Which of P, Q, G, T1 and T2 are needed: 10 electrons in 7 orbitals of NF at 1.29 Å

NF, with its nuclei 1.29 Å apart along z. We keep 10 electrons in 7 delocalized ROHF/cc-pVTZ orbitals of the triplet, named by their main parts, and freeze the other 6. Filled in the mean field: 1 = s(F) + σ(N–F), 2 = s(F) − σ(N–F), 3 = px(F), 4 = py(F). Half filled: 5 = px(N), 6 = py(N). Empty: 7 = σ*(N–F).

H = Σ h_pq E_pq + ½ Σ (pq|rs)(E_pq E_rs − δ_qr E_ps), where E_pq = a_p†a_q + b_p†b_q, and a and b annihilate up and down electrons. Our bounds are for this finite model, defined by these rounded integrals, with h_pq = h_qp, (pq|rs) = (qp|rs) = (rs|pq) and all others zero. Repulsion integrals under 8 were replaced by their mean field. All energies are in millihartree.
h11 = −7844, h22 = −6831, h33 = −6812, h44 = −6812, h55 = −4509, h66 = −4509, h77 = −5473, h12 = 60, h17 = 738, h27 = −678, h35 = 516, h46 = 516
(11|11) = 883, (11|22) = 787, (11|33) = 827, (11|44) = 827, (11|55) = 444, (11|66) = 444, (11|77) = 673, (22|22) = 797, (22|33) = 733, (22|44) = 733, (22|55) = 460, (22|66) = 460, (22|77) = 653, (33|33) = 850, (33|44) = 770, (33|55) = 420, (33|66) = 406, (33|77) = 605, (44|44) = 850, (44|55) = 406, (44|66) = 420, (44|77) = 605, (55|55) = 694, (55|66) = 627, (55|77) = 601, (66|66) = 694, (66|77) = 601, (77|77) = 736
(12|12) = 164, (13|13) = 156, (14|14) = 156, (15|15) = 13, (16|16) = 13, (17|17) = 100, (23|23) = 44, (24|24) = 44, (25|25) = 19, (26|26) = 19, (27|27) = 153, (34|34) = 40, (35|35) = 55, (37|37) = 27, (46|46) = 55, (47|47) = 27, (56|56) = 34, (57|57) = 36, (67|67) = 36
(11|12) = −12, (11|17) = −147, (11|27) = 134, (11|35) = −103, (11|46) = −103, (22|12) = 35, (22|17) = −64, (22|27) = 109, (22|35) = −77, (22|46) = −77, (33|12) = 37, (33|17) = −131, (33|27) = 135, (33|35) = −120, (33|46) = −102, (44|12) = 37, (44|17) = −131, (44|27) = 135, (44|35) = −102, (44|46) = −120, (55|12) = −88, (55|17) = 32, (55|27) = −115, (55|35) = 69, (55|46) = 56, (66|12) = −88, (66|17) = 32, (66|27) = −115, (66|35) = 56, (66|46) = 69, (77|12) = −105, (77|17) = −47, (77|27) = −33
(12|17) = 29, (12|27) = 77, (12|35) = −47, (12|46) = −47, (13|15) = −32, (13|23) = 28, (13|25) = −28, (13|37) = −37, (13|57) = 24, (14|16) = −32, (14|24) = 28, (14|26) = −28, (14|47) = −37, (14|67) = 24, (15|23) = −15, (15|37) = 12, (16|24) = −15, (16|47) = 12, (17|27) = −78, (17|35) = 43, (17|46) = 43, (23|57) = −12, (24|67) = −12, (25|57) = −21, (26|67) = −21, (27|35) = −73, (27|46) = −73, (34|36) = −9, (34|45) = −9, (35|46) = 45

We want the energy E of the lowest triplet to within 0.5. In which order should the standard conditions be added, and which make others redundant? The variational 2-RDM (two-electron reduced density matrix) lower bound, or bootstrap, is a semidefinite program. Its unknowns are the one- and two-body moments (expectation values), and it minimizes ⟨H⟩ under conditions that the true state meets. The moments that it finds, the minimizer, need not be those of any state. They can be taken real, and averaged over spin rotations and the changes of orbitals' signs that leave H unchanged. For an open shell, averaging over rotations makes the program smaller but the bound weaker. They obey the sum rules ⟨N⟩ = 10, ⟨E_pq N⟩ = 10⟨E_pq⟩ and ⟨S²⟩ = 2. The usual conditions are ⟨O†O⟩ ≥ 0 for every O that removes two electrons (the P condition), adds two (Q) or moves one (G), and each splits into a singlet and a triplet block by the spin of O. We start with Q alone. We leave aside doublet T2, which is by far the largest block. At each step we try several further conditions, and keep the cheapest that meets the target, or else the cheapest that gains at least half as much as the best.

For orbital 1, say, α1 = a1†a1, β1 = b1†b1, α1′ = 1 − α1, n1 = E11, m1 = 2 − n1, S1 is its spin, and z1, s1 and d1 project on zero, single and double occupation. A configuration lists the number of electrons in each orbital. The upper bound comes from a trial state, here the lowest triplet eigenvector, at −37437.311. Its main configurations, with their weights rounded down, are 2222110 97.3%, 2022112 0.61%, 2112211 0.39%, 2121121 0.39%, 2122111 0.33%, 1122112 0.20%. Numbers are computed in floating point unless they are called proved. Proved bounds are rounded outwards. Unproved energies and gains can be off by 1 in their last digit, as we round them so that they add up. Working uses the printed numbers, an expectation value given without working uses the unrounded moments, and a 0 may be a small number rounded.

Step 1. Q alone gives −37768.760, which leaves a gap of 331.449. We show a few of the moments, rounded, in units of 10⁻³. We mostly pick ones that differ a lot from the trial state's, or that a test below depends on.
moment | meaning | trial state | minimizer
n7 | electrons in σ*(N–F) | 32 | −546
m2n7 | holes in orbital 2 times electrons in σ*(N–F) | 41 | 143
S5·S6 | spin correlation of px(N) and py(N) | 246 | 0
S5·S7 | spin correlation of px(N) and σ*(N–F) | 0 | 487
S6·S7 | spin correlation of py(N) and σ*(N–F) | 0 | 487
E72² | a pair from orbital 2 to σ*(N–F) | −153 | −659
E71E72 | electrons from orbital 1 to σ*(N–F) and from orbital 2 to σ*(N–F) | 62 | 270
Against the trial state, the minimizer changes the terms of H that move no electrons by −90.30. Among the others, it saves most on moving a pair from orbital 2 to σ*(N–F) (−77.46), then two electrons from orbitals 1 and 2 to σ*(N–F) (−32.46), then an electron from orbital 1 to σ*(N–F) (−29.96).

To find the numbered tests, we scan thousands of simple inequalities at the minimizer, and pick a few that it breaks, favouring short ones with a large estimated gain.

(1) This tests a diagonal element of P on orbital 2 and σ*(N–F), with u = a2b7.
⟨u†u⟩ = ⟨α2β7⟩ = ⟨β7 − α2′β7⟩ = −273 − 35 = −308, which is impossible. The trial state gives 7.3.

(2) X = α5 + α6 − α7 − 1 takes integer values, so X(X − 1) ≥ 0.
⟨½X(X − 1)⟩ = ⟨1 − α5 − α6 + 2 α7 + α5α6 − α5α7 − α6α7⟩ = 1000 − 665 − 665 + 2(−273) + 330 − 42 − 42 = −630, which is impossible. The trial state gives 342.

Erdahl's T1 condition is ⟨O†O + OO†⟩ ≥ 0 for any sum O of products of three annihilators. The three-body terms cancel. T2 is like T1, but for products of a creator followed by two annihilators. Doublet or quartet limits O to that spin.
A condition's cost is its number of Lagrange multipliers: one for an equation or inequality, and r(r + 1)/2 for each spin block with r rows, which makes 3724 for P, Q and G. Its least eigenvalue is that of its matrix at the current minimizer, in the moments' units, with a row for each distinct product of operators. Its gain is the rise in the bound when we add it and solve again.
condition | cost | least eigenvalue | gain
singlet P | 406 | −609 | 229.755
triplet P | 231 | −318 | 139.625
singlet G | 1225 | −688 | 324.232
triplet G | 1225 | −799 | 192.610
doublet T1 | 6328 | −648 | 286.387
quartet T1 | 630 | −319 | 141.882
quartet T2 | 10878 | −802 | 231.663
We keep singlet P, and the gap falls to 101.694.

Step 2.
moment | meaning | trial state | minimizer
d7 | σ*(N–F) doubly occupied | 9 | 59
s5 | px(N) singly occupied | 992 | 900
s6 | py(N) singly occupied | 992 | 900
m3n7 | holes in px(F) times electrons in σ*(N–F) | 6 | 157
E53 | an electron from px(F) to px(N) | 39 | 136

(3) W = S4·S7 − S5·S7 vanishes unless σ*(N–F) has an unpaired electron. If only orbital 4 has one too, W ≥ −¾, and if only 5 has, W ≥ −¼. If both have, W is 0 in the quartet and ±½√3 in the doublets. So, rounding down, W ≥ −⅞ s7.
⟨⅞ s7 + S4·S7 − S5·S7⟩ = ⅞(−51) + (−7) − 40 ≈ −92, which is impossible. The trial state gives 11.4.

(4) This tests the spins and occupations of px(F), py(F) and σ*(N–F) with the T1 operators u = a3b4a7 and v = b3a4a7, writing (u,v) for ⟨u†v + vu†⟩.
(u,u) = ⟨α3β4α7 + α3′β4′α7′⟩ = ⟨α7 + α3′β4′ − α3′α7 − β4′α7⟩ = 34 + 6 − 42 − 37 = −39, which is already impossible
(v,v) = ⟨β3α4α7 + β3′α4′α7′⟩ = ⟨α7 + β3′α4′ − β3′α7 − α4′α7⟩ = 34 + 6 − 37 − 42 = −39, which is already impossible
(u,v) = ⟨−a3†b4†b3a4⟩ = 6
For O = u − v, (O,O) = −39 + (−39) − 2(6) = −90, which is impossible. The trial state gives 25.8.

condition | cost | least eigenvalue | gain
triplet P | 231 | −24 | 3.486
singlet G | 1225 | −225 | 97.700
triplet G | 1225 | −47 | 15.365
doublet T1 | 6328 | −83 | 56.632
quartet T1 | 630 | −78 | 14.324
quartet T2 | 10878 | −70 | 52.167
The last addition has cut the gain of triplet P from 139.625 to 3.486. We keep singlet G, and the gap falls to 3.994.

Step 3. The unit is now 10⁻⁴.
moment | meaning | trial state | minimizer
d7 | σ*(N–F) doubly occupied | 95 | 129
n7 | electrons in σ*(N–F) | 315 | 376
z1 | orbital 1 empty | 7 | 11
E72² | a pair from orbital 2 to σ*(N–F) | −1528 | −1700
E52E75 | electrons from orbital 2 to px(N) and from px(N) to σ*(N–F) | 605 | 979

(5) This tests the amplitude for moving an electron from orbital 2 to σ*(N–F) with the T2 operators u = a5†a2a7, v = b5†a2b2 and w = b5†a7b7.
(u,u) = ⟨α2α5′α7 + α2′α5α7′⟩ = ⟨α7 + α2′α5 − α2′α7 − α5α7⟩ = 188 + 81 − 139 − 108 = 22
(v,v) = ⟨α2β2β5′ + α2′β2′β5⟩ = ⟨1 − α2′ − β2′ − β5 + α2′β2′ + α2′β5 + β2′β5⟩ = 10000 − 139 − 139 − 5031 + 75 + 73 + 81 = 4920
(w,w) = ⟨β5′α7β7 + β5α7′β7′⟩ = ⟨β5 − β5α7 − β5β7 + α7β7⟩ = 5031 − 102 − 108 + 129 = 4950
(u,v) = ⟨a7†b5†b2a5⟩ = 317
(u,w) = ⟨−a5†b7†b5a2⟩ = −317
(v,w) = ⟨a7†b7†b2a2⟩ = −850
For O = 18u − v + w, (O,O) = 324(22) + 4920 + 4950 − 36(317) + 36(−317) − 2(−850) = −4126, which is impossible. The trial state gives 6030.

(6) This tests the amplitude for moving an electron from orbital 1 to orbital 2 with the G operators u = b1†a1, v = b1†a2 and w = b2†a1.
⟨u†u⟩ = ⟨α1β1′⟩ = ⟨β1′ − α1′β1′⟩ = 14
⟨v†v⟩ = ⟨β1′α2⟩ = ⟨β1′ − β1′α2′⟩ = 12
⟨w†w⟩ = ⟨α1β2′⟩ = ⟨β2′ − α1′β2′⟩ = 127
⟨u†v⟩ = ⟨a2†a1β1′⟩ = 12
⟨u†w⟩ = ⟨−b2†b1 + b2†b1α1′⟩ = −42
⟨v†w⟩ = ⟨−a2†b2†b1a1⟩ = −28
For O = 7u − 2v + 2w, ⟨O†O⟩ = 49(14) + 4(12) + 4(127) − 28(12) + 28(−42) − 8(−28) = −46, which is impossible. The trial state gives 104.

condition | cost | least eigenvalue | gain
triplet P | 231 | 28 | 0.000
triplet G | 1225 | −14 | 0.592
doublet T1 | 6328 | −40 | 2.053
quartet T1 | 630 | 14 | 0.000
quartet T2 | 10878 | −27 | 1.987
We keep doublet T1, and the gap falls to 1.941.

Step 4. The unit is now 10⁻⁵.
moment | meaning | trial state | minimizer
m2 | holes in orbital 2 | 2618 | 2407
z1 | orbital 1 empty | 67 | 89
S5·S7 | spin correlation of px(N) and σ*(N–F) | −16 | −118
S6·S7 | spin correlation of py(N) and σ*(N–F) | −16 | −118
E63E54 | electrons from px(F) to py(N) and from py(F) to px(N) | 3234 | 4514
Against the trial state, the minimizer changes the terms of H that move no electrons by +2.53. Among the others, it saves most on moving two electrons from px(F) and py(F) to px(N) and py(N) (−1.15), then an electron from orbital 2 to σ*(N–F) (−0.98), then a pair from orbital 1 to σ*(N–F) (−0.74).

(7) X = β1′ + α7 − α1′ − α2′ takes integer values, so X(X − 1) ≥ 0.
⟨½X(X − 1)⟩ = ⟨α1′ + α2′ − α1′β1′ + α1′α2′ − β1′α2′ − α1′α7 + β1′α7 − α2′α7⟩ = 221 + 1204 − 89 + 1 − 105 − 220 + 163 − 1203 = −28, which is impossible. The trial state gives 116.

condition | cost | least eigenvalue | gain
triplet P | 231 | 343 | 0.000
triplet G | 1225 | −100 | 0.268
quartet T1 | 630 | 108 | 0.000
quartet T2 | 10878 | −185 | 0.620
We keep quartet T2, and the gap falls to 1.321.

In one more step we solve with 3 conditions, but the one that we would keep narrows the gap by under 1%. We stop without it.

The bound falls short of the target.

T2′ extends T2 by letting each of its two squares add its own single annihilators, on any of the same orbitals, to O.
We are left with singlet Q, triplet Q, singlet P, singlet G, doublet T1 and quartet T2, which cost 19474 and leave 1.321. For comparison, P, Q and G leave 3.402, and all nine blocks leave 1.320. Adding all of T2′ to those, at a cost of 74781, would leave 0.111.

For the member of the multiplet with Sz = S, which S₊ annihilates, instead of the average over rotations, P, Q and G alone would cost 10675 and leave an energy gap of 0.333.

For the conditions that we kept, the Lagrange multipliers write H as a constant plus terms with nonnegative expectation values (a sum-of-squares certificate, too long to print). Rounding them and the trial state, checking in exact arithmetic and rounding the result outwards proves −37438.633 ≤ E ≤ −37437.310.
Evaluating the certificate in the trial state shows where the remaining gap is, rounded so as to add up: 0.164 in singlet Q, 0.184 in triplet Q, 0.342 in singlet G, 0.174 in doublet T1 and 0.457 in quartet T2. The other condition has under 0.001.